Extinction rate of a population with threshold infection and drift

Each site of an infinite chain is empty (0) or holds a particle (1). Strings of adjacent sites change as follows:
1 → 0 at rate 1
100 → 110, 001 → 011 and 101 → 111 at rate 0.25 each
01 → 10 at rate 1
Bound the gap α above the empty state: the supremum of the rates at which the mean particle number decays exponentially from every finite start.

Bounds are rounded outwards (lower ones down, upper ones up). Percentages come from the printed bounds.

Let [w] count the occurrences of a pattern w, with * for any site, and let a prime denote the expected rate of change. Empty sites can be eliminated, as in [10] = [1] − [11]. Then
[1]′ = −0.5[1] − 0.5[11] − 0.25[1*1] + 0.25[111]
[11]′ = 0.5[1] − 3.5[11] + [1*1]
[1*1]′ = 1.5[11] − 4[1*1] − 0.5[111] + 1.5[1**1] − 1.5[1*11] + 0.5[11*1] + 0.5[1111]
[111]′ = 0.5[11] + 0.25[1*1] − 4.75[111] + [11*1]

Lower bounds. These equations need not close. It is enough to find a combination F, at least a multiple of the particle number, with F′ ≤ −γF in every finite configuration; then α ≥ γ.
- F = [1] has F′ = −0.5[1] − 0.5[11] − 0.25[1*1] + 0.25[111]. On the configurations 1, 11, 101, 111, 1001, 1011, 1101, 1111, −F′/F is 0.50, 0.75, 0.63, 0.83, 0.50, 0.75, 0.75, 0.88. In general −F′ − 0.5F = 0.5[11] + 0.25[101] ≥ 0, so α ≥ 0.5.
- F = 6[1] − [11] = 5[1] + [01] has F′ = −3.5[1] + 0.5[11] − 2.5[1*1] + 1.5[111]. On the configurations 1, 11, 101, 111, 1001, 1011, 1101, 1111, −F′/F is 0.58, 0.59, 0.79, 0.66, 0.58, 0.74, 0.74, 0.69. In general −F′ − 0.58F = 0.02[1] + 0.08[11] + 2.5[101] + [111] ≥ 0, so α ≥ 0.58.
- F = 10[1] − 2[11] − [1*1] + [111] = 8[1] + [01] + [001] has F′ = −6[1] + [11] − 0.25[1*1] − 1.75[111] − 1.5[1**1] + 1.5[1*11] + 0.5[11*1] − 0.5[1111]. On the configurations 1, 11, 101, 111, 1001, 1011, 1101, 1111, −F′/F is 0.60, 0.61, 0.64, 0.69, 0.68, 0.64, 0.68, 0.74. In general −F′ − 0.6F = 0.2[11] + 0.85[101] + 2[111] + 1.5[1001] + [1101] ≥ 0, so α ≥ 0.6.

Upper bounds. Ending the process once its particles span more than 3 sites only speeds the decay. The shapes 1, 11, 101, 111 then have the generator G = [[−1.5,0.5,0,0], [2,−3.5,1,0.5], [2,1,−4.75,0.25], [0,2,1,−4.5]]. The vector f = (8, 10, 7, 7) has −Gf = (7, 8.5, 5.5, 4.5) ≤ 0.875f, so α ≤ 0.875. Widths 2, 4, 6, 9, 12 with f optimized give 1.09, 0.750, 0.663, 0.6307, 0.6253 (the last in 4 s).

An F with F′ ≥ −γF likewise gives α ≤ γ. Linear programs over the patterns up to each length, verified in integers, give:
length | α ≥ | α ≤ | seconds
1 | 0.500 | 1.00 | 0.2
2 | 0.585 | 0.894 | 0.2
3 | 0.6154 | 0.751 | 0.2
4 | 0.6218 | 0.687 | 0.2
5 | 0.6234 | 0.657 | 0.3
6 | 0.6239 | 0.642 | 0.7
8 | 0.6240 | 0.6291 | 9.8

So 0.6240 ≤ α ≤ 0.6253, a width of 0.21% of the upper bound. Counts of single sites reach 80% of the upper bound.